Temple and Schur bounds for Fe₃ as a triangle

All 3 sites are Fe³⁺ (s = 5/2). H = Σ J Sᵢ·Sⱼ over 3 bonds (model values, cm⁻¹):
J = 45 on 2–3
J = 40 on 1–2
J = 24 on 1–3
Bound E(S), the lowest energy of total spin S, and find the ground state's spin.

Bounds are rounded outwards (lower ones down, upper ones up), and the squared elements w and the terms of Schur's sum are rounded up. Errors and differences come from the printed numbers.

With S(…) summing spins, H is H₀ = 24 S₁·S₃ + 40 S(1,3)·S₂ plus V = 5 S₂·S₃. If S(1,3) has spin a, H₀ has Kambe's levels ε = −8 a(a+1) + 20 S(S+1) − 385. Also 5 S₂·S₃ ≥ −5×(5/2)×(5/2 + 1) = −43.75.

By Weyl, a sector's nth level is at least its nth ε − 43.75; ρ is this bound for n = 2. Its first Kambe state has ⟨H⟩ = η ≥ E, where each bond of V adds J × projection factors × the dot product of the groups it joins. V's squared elements w to other states follow from 6j symbols, and only nonzero ones are listed. Temple gives E ≥ η − Σw/(ρ − η) if η < ρ. The Schur complement gives E ≥ L if L < ρ and Σ w/(ε − 43.75 − L) ≤ η − L.

S = 3/2, 4 multiplets: a = 4 at ε = −470, 3 at −406, 2 at −358, 1 at −326.
  η = −470 + 5×(1/2)×(−25/2) = −501.25, and ρ = −449.75.
  To a = 3 at −406: w = 5²×75/28 < 66.97
  Temple: E ≥ −501.25 − 66.97/51.5 ≥ −502.551.
  Schur: L = −502.52 works, as 66.97/52.77 ≤ 1.2691 ≤ 1.27.

S = 1/2, 2 multiplets: a = 3 at ε = −466, 2 at −418.
  η = −466 + 5×(1/2)×(−10) = −491, and ρ = −461.75.
  To a = 2 at −418: w = 5²×27/16 < 42.19
  Temple: E ≥ −491 − 42.19/29.25 ≥ −492.443.
  Schur: L = −492.378 works, as 42.19/30.628 ≤ 1.3775 ≤ 1.378.

S = 5/2, 6 multiplets: a = 5 at ε = −450, 4 at −370, 3 at −306, 2 at −258, …
  η = −450 + 5×(1/2)×(−15) = −487.5, and ρ = −413.75.
  To a = 4 at −370: w = 5²×275/144 < 47.75
  Temple: E ≥ −487.5 − 47.75/73.75 ≥ −488.148.
  Schur: L = −488.142 works, as 47.75/74.392 ≤ 0.6419 ≤ 0.642.

Diagonalization certifies −502.15844 ≤ E(3/2) ≤ −502.15843. Errors from that upper end, relative to η − E ≈ −501.25 + 502.15843 = 0.90843, with Schur and Ritz keeping the lowest Kambe states exactly:
  Weyl: ≥ −513.75 (1276%)
  Temple: ≥ −502.551 (43%)
  1 state: ≥ −502.52 (40%), ≤ −501.25 (100%)
  2 states: ≥ −502.1627 (0.47%), ≤ −502.144 (1.6%)
  3 states: ≥ −502.15848 (<0.01%), ≤ −502.15829 (0.015%)
Second-order perturbation theory, −501.25 − 66.97/64 ≈ −502.296, is too low by 15% of η − E.

For other spins Weyl gives E(7/2) ≥ −353.75 from a = 5, E(9/2) ≥ −173.75 from a = 5, E(11/2) ≥ 46.25 from a = 5, and no less for the rest. So S = 3/2 is lowest, by between −492.378 + 502.15843 = 9.78043 and −491 + 502.15844 = 11.15844 cm⁻¹.